The As–Se spin correlation in AsSe from energy bounds alone

AsSe has a bond of 2.16 Å, with z pointing from As to Se. Ĥ is the Coulomb Hamiltonian of 11 electrons (56 more are frozen) in 8 orbitals: 11σ² 12σ² 13σ² 7π⁴ 8π¹ of Hartree–Fock (ROHF) in cc-pVTZ, and the 2 virtual combinations closest to the STO-3G space. Its rounded integrals define a finite-basis problem, not the continuum one. Energies are in mEh, with totals counted from E(ROHF) = −4634.133 Eh. The spin-averaged Fock levels are 11σ −931 (67% on Se), 12σ −681 (62% on As), 13σ −420, 7π −388/−375, 8π −144/27 and 14σ 275 (54% on As). Percentages are uncertified weights of orbitals on atoms and, below, of vectors in excitations i → a of the ROHF determinant (only the largest are listed).

ψ is the lowest of 252 ²B₁ states (in C₂v), and A is the As–Se spin correlation, the scalar product of the valence spins on the two atoms. Operators are projected on these states. Atomic orbitals are the valence STO-3G functions, projected on the active orbitals and Löwdin-orthogonalized. Enclose ⟨A⟩ in ψ from the concavity of the lowest energy of Ĥ + λA, using a sharp floor under the second level and these trial states, found anew at each λ in fixed orbitals: configuration interaction truncated by excitation rank. Bounds are rounded outwards. Widths are taken from the printed bounds; other table entries, intermediate steps and diagnostics use unrounded values.

As exceptions, the worked example's bounds on ⟨A⟩, its δ, each λ* and ratios quoted in the text come from the printed numbers. The Ritz bound U is rounded up, and Temple's L down.

The ROHF value is −0.701. A's spectrum lies between A₋ = −2.5 and A₊ = 0. With ψ as a trial state, the lowest ²B₁ level of Ĥ + λ(A + 0.7) obeys E₀(λ) ≤ E₀(0) + λ(⟨A⟩ + 0.7). So ⟨A⟩ is enclosed by a Ritz bound U ≥ E₀(0) and Temple's L = E − σ²/(β − E) ≤ E₀(±λ), where E and σ are a trial state's mean energy and spread. β is the second level (at λ = 0, 92% 7π → 8π) rounded down, and is proved by an untimed Cholesky factorization after lifting the lowest state. λ is in mEh.

CISDT (152 functions) has U = −56.8. At λ = 100, L = −102.71 − 81.914²/(23 + 102.71) ≈ −156.1, so ⟨A⟩ ≥ −0.7 + (−156.1 + 56.8)/100 ≈ −1.7. At λ = −100, L = −51.20 − 40.571²/(60 + 51.20) ≈ −66.1, so ⟨A⟩ ≤ −0.7 + (−56.8 + 66.1)/100 ≈ −0.6.
λ | E | σ | β | L | ⟨A⟩
−200 | −69.3 | 39.0 | 24 | −85.7 | ≤ −0.5
−100 | −51.2 | 40.6 | 60 | −66.1 | ≤ −0.6
−50 | −49.9 | 45.0 | 70 | −66.9 | ≤ −0.4
−20 | −52.9 | 48.7 | 65 | −73.1 | ≤ 0.2
0 | −56.8 | 51.9 | 60 | −79.9 | –
20 | −62.4 | 55.8 | 54 | −89.2 | ≥ −2.4
50 | −74.2 | 63.6 | 44 | −108.5 | ≥ −1.8
100 | −102.7 | 81.9 | 23 | −156.1 | ≥ −1.7
200 | −187.8 | 132 | −42 | −307.9 | ≥ −2.0

Summed over excited states, the uncertified curvature −E₀″(0) is χ = 2×0.289²/120 (92% 7π → 8π) + 2×0.225²/231 (77% 7π → 8π) + 2×0.312²/331 (82% 7π² → 8π²) + 2×0.286²/500 (85% 13σ 7π → 8π 14σ) + … ≈ 0.00440. If the uncertainty δ = U − L(0) = 23.1 and χ stayed constant, ±λ would give a width of 2δ/λ + χλ, which is least, 0.90, at λ* = √(46.2/0.00440) ≈ 100. Of the actual 1.1, rounding aside, about 58% comes from the errors of L, 39% from curvature and the rest from the error of U.

For each trial space, trying round λ in a range set by λ*, the excitation gap and A's spread, and with the width in units of 0.247, the distance from ROHF's −0.701 to the uncertified true −0.948:
trial | dimension | ms each | δ | λ* | best λ tried | lower | upper | width
ROHF | 1 | <0.1 | 860 | 630 | 50, −100 | A₋ | A₊ | 10
CIS | 10 | 0.3 | 840 | 620 | 100, −200 | A₋ | A₊ | 10
CISD | 57 | 0.4 | 55 | 160 | 100, −200 | −2.2 | −0.2 | 8.1
CISDT | 152 | 1 | 23 | 100 | ±100 | −1.7 | −0.6 | 4.5
CISDTQ | 234 | 3 | 2.4 | 33 | ±50 | −1.13 | −0.80 | 1.3

From CISDT to CISDTQ, δ shrinks 9.6-fold and the width 3.3-fold. The ROHF value, −0.701, is first excluded by CISDTQ, and that proves that correlation in this space lowers ⟨A⟩ by 0.09 to 0.43. ⟨A⟩ is negative, as CISD is the first to prove.

Varying As–Se, with new orbitals but λ kept near its best value above, CISDTQ gives:
As–Se | ROHF value | β − U | δ | λ | lower | upper
1.90 Å | −0.71 | 169 | 0.60 | ±20 | −0.94 | −0.82
2.16 Å | −0.7 | 119 | 2.4 | ±50 | −1.13 | −0.80
2.50 Å | −0.7 | 77 | 7.1 | ±50 | −1.45 | −0.77
3.50 Å | −0.74 | 58 | 0.94 | ±20 | −2.20 | −1.81